Spin conditions in density-matrix bounds: SbF at 3.9 Å, (6e, 5o)

The bond is stretched from 1.94 to 3.9 Å. H is the Coulomb Hamiltonian of 6 electrons in the 5 natural orbitals of a CASSCF/def2-SVP (core potential on Sb) solution, averaged equally over ³A₂ and ¹A₂, with 13 inner orbitals (6 a₁, 1 a₂, 3 b₁, 3 b₂) kept full. This finite model is defined by its integrals in double precision, and its lower bounds say nothing about the continuum.

Orbitals (C2v labels; main atomic weights):
1 (a₁): mainly s (σ); Sb 5s 77%, F 2s 21%
2 (a₁): σ; F 2p 53%, Sb 5p 47%
3 (b₁), 4 (b₂): Sb 5pπ
5 (a₁): σ*; Sb 5p 53%, F 2p 47%

The determinant Φ with occupations |22110⟩ and unpaired spins up lies at −338.3237 hartree. E is H's lowest triplet eigenvalue, in millihartree (mEh) from there, and −E will be called the correlation energy. How much does each way of imposing the spin tighten the lower bound, and can the bounds order the triplet and the singlet of this H?

Energy bounds are rounded outwards (lower ones down, upper ones up). The gaps and percentages that follow come from the printed numbers, and are rounded up where marked ≤.

⟨H⟩ is linear in the one- and two-electron density matrices (the moments), so its minimum under conditions that every state obeys is a lower bound, here certified in interval arithmetic. The minimizing moments are called the optimum. With annihilators a, occupations n = a†a and their total N, ⟨B†B⟩ ≥ 0 for any linear combination B of monomials aa (D), a†a† (Q) or a†a (G). For aaa (T1) or a†aa (T2), the three-electron terms cancel in ⟨B†B + BB†⟩ ≥ 0. T2′ is ⟨B†B + CC†⟩ ≥ 0, where C is of type a†aa and B adds single annihilators to it.

Full CI (12 ³A₂ functions) gives a state Ψ with the leading weights |22110⟩ 0.398, |21111⟩ 0.314, |20112⟩ 0.288 and occupations 2.000, 1.110, 1.000, 1.000, 0.890. With such a weight, Φ may lie well above the Hartree–Fock determinant, which would make relative gaps look smaller. Ψ proves E ≤ −229.052 and is numerically exact, so a lower bound's gap to that is its own slack. The lowest singlet (¹A₁, led by |22200⟩ 0.292, |22020⟩ 0.292) is at most −169.892 and the lowest quintet (⁵A₂, led by |21111⟩ 1.00) is at most −227.5.

With only ⟨X(N − 6)⟩ = 0, for X = 1 or a†a, every spin is admitted. ⟨X(S_z − 1)⟩ = 0 admits every S ≥ 1. ⟨S²⟩ = 2 on spin-averaged moments admits mixtures, such as 2/3 singlet and 1/3 quintet (2/3×0 + 1/3×6 = 2). Those trial states give 2/3×(−169.892) + 1/3×(−227.5) ≈ −189.1, which is above E, so this mixture does no harm. One can also fix ⟨S²⟩ together with any S_z of the triplet. In the top component, S_z = 1, which is Ψ's and has 4 ↑ and 2 ↓ electrons, ⟨S₋S₊⟩ = 2 − 1×2 = 0, so ⟨XS₊⟩ = 0 as well.

Lower bounds on E, with gaps over the correlation energy:
imposed | moments | DQG | DQG+T1 | DQG+T1+T2′ | seconds | ⟨S²⟩ at DQG
no spin | 76 | −229.720 (0.29%) | −229.244 (0.084%) | −229.053 (≤ 0.00044%) | 0.05/0.08/0.2 | 1.83
S², averaged | 76 | −229.713 (0.29%) | −229.071 (0.0083%) | −229.053 (≤ 0.00044%) | 0.05/0.07/0.2 | 2.00
S_z = 1 alone | 165 | −229.053 (≤ 0.00044%) | −229.053 (≤ 0.00044%) | −229.053 (≤ 0.00044%) | 0.08/0.1/0.4 | 2.00
S², S_z = 0 | 165 | −229.704 (0.28%) | −229.060 (0.0035%) | −229.053 (≤ 0.00044%) | 0.09/0.1/0.4 | 2.00
S², S_z = 1, S₊ | 165 | −229.053 (≤ 0.00044%) | −229.053 (≤ 0.00044%) | −229.053 (≤ 0.00044%) | 0.08/0.1/0.3 | 2.00

The top component closes 99.8% of the averaged DQG gap.

With averaged moments, the DQG optimum violates T1, for example on orbitals 2 [σ], 3 [Sb 5pπ] and 5 [σ*]. Take B₁ = a₅↓a₅↑a₃↑ and B₂ = a₅↑a₃↓a₂↑ (braces are anticommutators).
rounded mean of | averaged Ψ | DQG
{B₁†, B₁} = n₃↑n₅↑n₅↓ + (1−n₃↑)(1−n₅↑)(1−n₅↓) = 1 − n₃↑ − n₅↑ − n₅↓ + n₃↑n₅↑ + n₃↑n₅↓ + n₅↑n₅↓ | 0.343 | 0.498
{B₂†, B₂} = n₂↑n₃↓n₅↑ + (1−n₂↑)(1−n₃↓)(1−n₅↑) | 0.157 | 0.002
{B₁†, B₂} = −[n₅↑ + (1−n₅↑)]a†₃↑a†₅↓a₃↓a₂↑ = −a†₃↑a†₅↓a₃↓a₂↑ | −0.218 | −0.165
In the last column the cross term's size exceeds the Cauchy–Schwarz limit √(0.498×0.002) = 0.032. For B = B₁ + 2B₂, ⟨B†B + BB†⟩ = 0.498 + 4×0.002 − 4×0.165 = −0.154, against 0.099 in the averaged Ψ.

With averaged moments, the DQG optimum violates T2, for example on orbitals 2 [σ], 3 [Sb 5pπ] and 5 [σ*]. Take B₁ = a†₃↓a₅↓a₅↑ and B₂ = a†₃↑a₅↑a₂↑.
rounded mean of | averaged Ψ | DQG
{B₁†, B₁} = (1−n₃↓)n₅↑n₅↓ + n₃↓(1−n₅↑)(1−n₅↓) = n₃↓ − n₃↓n₅↑ − n₃↓n₅↓ + n₅↑n₅↓ | 0.343 | 0.498
{B₂†, B₂} = n₂↑(1−n₃↑)n₅↑ + (1−n₂↑)n₃↑(1−n₅↑) | 0.157 | 0.002
{B₁†, B₂} = −[n₅↑ + (1−n₅↑)]a†₃↑a†₅↓a₃↓a₂↑ = −a†₃↑a†₅↓a₃↓a₂↑ | −0.218 | −0.165
In the last column the cross term's size exceeds the Cauchy–Schwarz limit √(0.498×0.002) = 0.032. For B = B₁ + 2B₂, ⟨B†B + BB†⟩ = 0.498 + 4×0.002 − 4×0.165 = −0.154, against 0.099 in the averaged Ψ.

The singlet is bounded with averaged moments and ⟨S²⟩ = 0. With the top component's bounds and the two trial energies, that encloses its height above the triplet.
conditions | singlet ≥ | at least | at most
DQG | −169.894 | −169.894 − (−229.052) = 59.158 | −169.892 − (−229.053) = 59.161
DQG+T1 | −169.893 | −169.893 − (−229.052) = 59.159 | −169.892 − (−229.053) = 59.161
DQG+T1+T2′ | −169.893 | −169.893 − (−229.052) = 59.159 | −169.892 − (−229.053) = 59.161
DQG proves that the triplet is the lower of the two in these orbitals, and the last rung pins the splitting to a width of 0.002, or 0.0034% of the trial energies' difference.